Band bottom of a hexagonal array of antidots with plane group p31m

A particle in the infinite continuum has H = −∇²/(4π²) + V. The cell is spanned by two unit vectors 120° apart. With centres in fractional coordinates, V = 4 in discs of radius 0.22 centred at (0, 0.4), (0.4, 0) and (0.6, 0.6); and V = 0 elsewhere. Bound its least energy E₀.

Bounds are rounded outwards (lower ones down, upper ones up), and each term in a sum's upper bound is rounded up. Percentage widths come from the printed numbers.

The discs fill f = 3×π×0.22²/(√3/2) ≈ 0.52673 of the cell. So ⟨V⟩ ≈ 2.1069, its variance is σ² ≈ 3.989, and 0 ≤ E₀ ≤ 2.107. Wave vectors are listed in the reciprocal basis, so exp(2πi G·r) is periodic for integers G = (h, j), and |G|² = (4/3)[h² + hj + j²]. The ground state is periodic, and every wave but the constant has kinetic energy t = |G|² ≥ 4/3. Temple's bound fails, since 4/3 doesn't exceed ⟨V⟩. Capping all those t at 4/3 lowers H to 4/3 + V minus 4/3 times the projector on the constant. So E is a lower bound if 4/3 + V − E is positive, with harmonic mean at least 4/3. At E = 0.592 that mean is 1/(0.52673/(4/3 + 3.408) + 0.47327/(4/3 − 0.592)) ≈ 1.3342.

The Fourier coefficients are V(G) = V f F S, where F = 2J₁(x)/x at x = 2π|G| × radius, and S is the mean of exp(−2πi G·r) over the centres. Let w sum |V(G)|² over a set of equivalent G, so that by Parseval the w total σ². Off the constant, H ≥ t, so by the Schur complement any E below 4/3 with Σ w/(t − E) ≤ ⟨V⟩ − E is a lower bound. Try E = 0.64, with F and w calculated from unrounded values:

G | count | t | x | F | S | w | w/(t − 0.64) ≤
(1, 0) | 6 | 4/3 | 1.60 | 0.714 | −0.206 | 0.57563 | 0.8303
(1, 1) | 6 | 4 | 2.76 | 0.305 | −0.436 − 0.709i | 1.714 | 0.5102
(2, 0) | 6 | 16/3 | 3.19 | 0.166 | 0.539 | 0.2127 | 0.0454
(2, 1) | 12 | 28/3 | 4.22 | −0.069 | −0.064 + 0.438i | 0.0503 | 0.0058
(3, 0) | 6 | 12 | 4.79 | −0.124 | 0.539 | 0.119 | 0.0105
(2, 2) | 6 | 16 | 5.53 | −0.123 | −0.064 + 0.438i | 0.0788 | 0.0052
(3, 1) | 12 | 52/3 | 5.75 | −0.110 | −0.436 − 0.709i | 0.4488 | 0.0269
(4, 0) | 6 | 64/3 | 6.38 | −0.058 | −0.206 | 0.00383 | 0.0002

The remaining 0.786, or 20% of σ², has t ≥ 76/3 and adds at most 0.0319. The total, 1.4664, is under ⟨V⟩ − E ≥ 1.4669, so E₀ ≥ 0.64, which beats 0.592.

Now keep all waves below t = Λ, and write [g] for a function's matrix in them. Schur's bound subtracts ([V²] − [V]²)/(Λ − E) from [V]. Capping the kinetic energy at Λ replaces [V] by [1/(Λ + V − E)]⁻¹ − Λ + E, since a positive g is at least [1/g]⁻¹. Either way, E is a lower bound if t plus that matrix has no eigenvalue below E.

waves | Λ | Ritz (upper) | Schur | capped | width/(⟨V⟩ − E₀) | time
1 | 4/3 | 2.11 | −0.32 | 0.59 | 165% | 3 ms
7 | 4 | 1.51 | 0.71 | 1.03 | 52% | 3 ms
19 | 28/3 | 1.24 | 1.09 | 1.13 | 12% | 4 ms
73 | 28 | 1.191 | 1.171 | 1.173 | 2.0% | 13 ms
199 | 76 | 1.1850 | 1.1813 | 1.1814 | 0.39% | 0.1 s
595 | 676/3 | 1.18402 | 1.18330 | 1.18331 | 0.077% | 1.8 s

So 1.18331 ≤ E₀ ≤ 1.18402. The table's percentages take ⟨V⟩ − E₀ as 0.92288. From 73 waves on, the width falls about as Λ^−1.6. The Ritz state has kinetic energy 0.65, and 13% of its weight in the discs, which fill 53%.

Second-order perturbation theory has Σw/t ≈ 0.4317 + 0.4285 + 0.0399 + 0.0054 + 0.0099 + 0.0049 + 0.0259 + 0.0002, plus at most 0.0311. Its energy, in [1.129, 1.161], is provably too low.

At other strengths:

V scaled by | ⟨V⟩ | capped, one wave | E₀ from 199 waves
−1 | −2.107 | −3.476 | [−2.8059, −2.8019]
0.25 | 0.527 | 0.354 | [0.4633, 0.4638]
1 | 2.107 | 0.592 | [1.1814, 1.1850]
4 | 8.428 | 0.674 | [1.795, 1.818]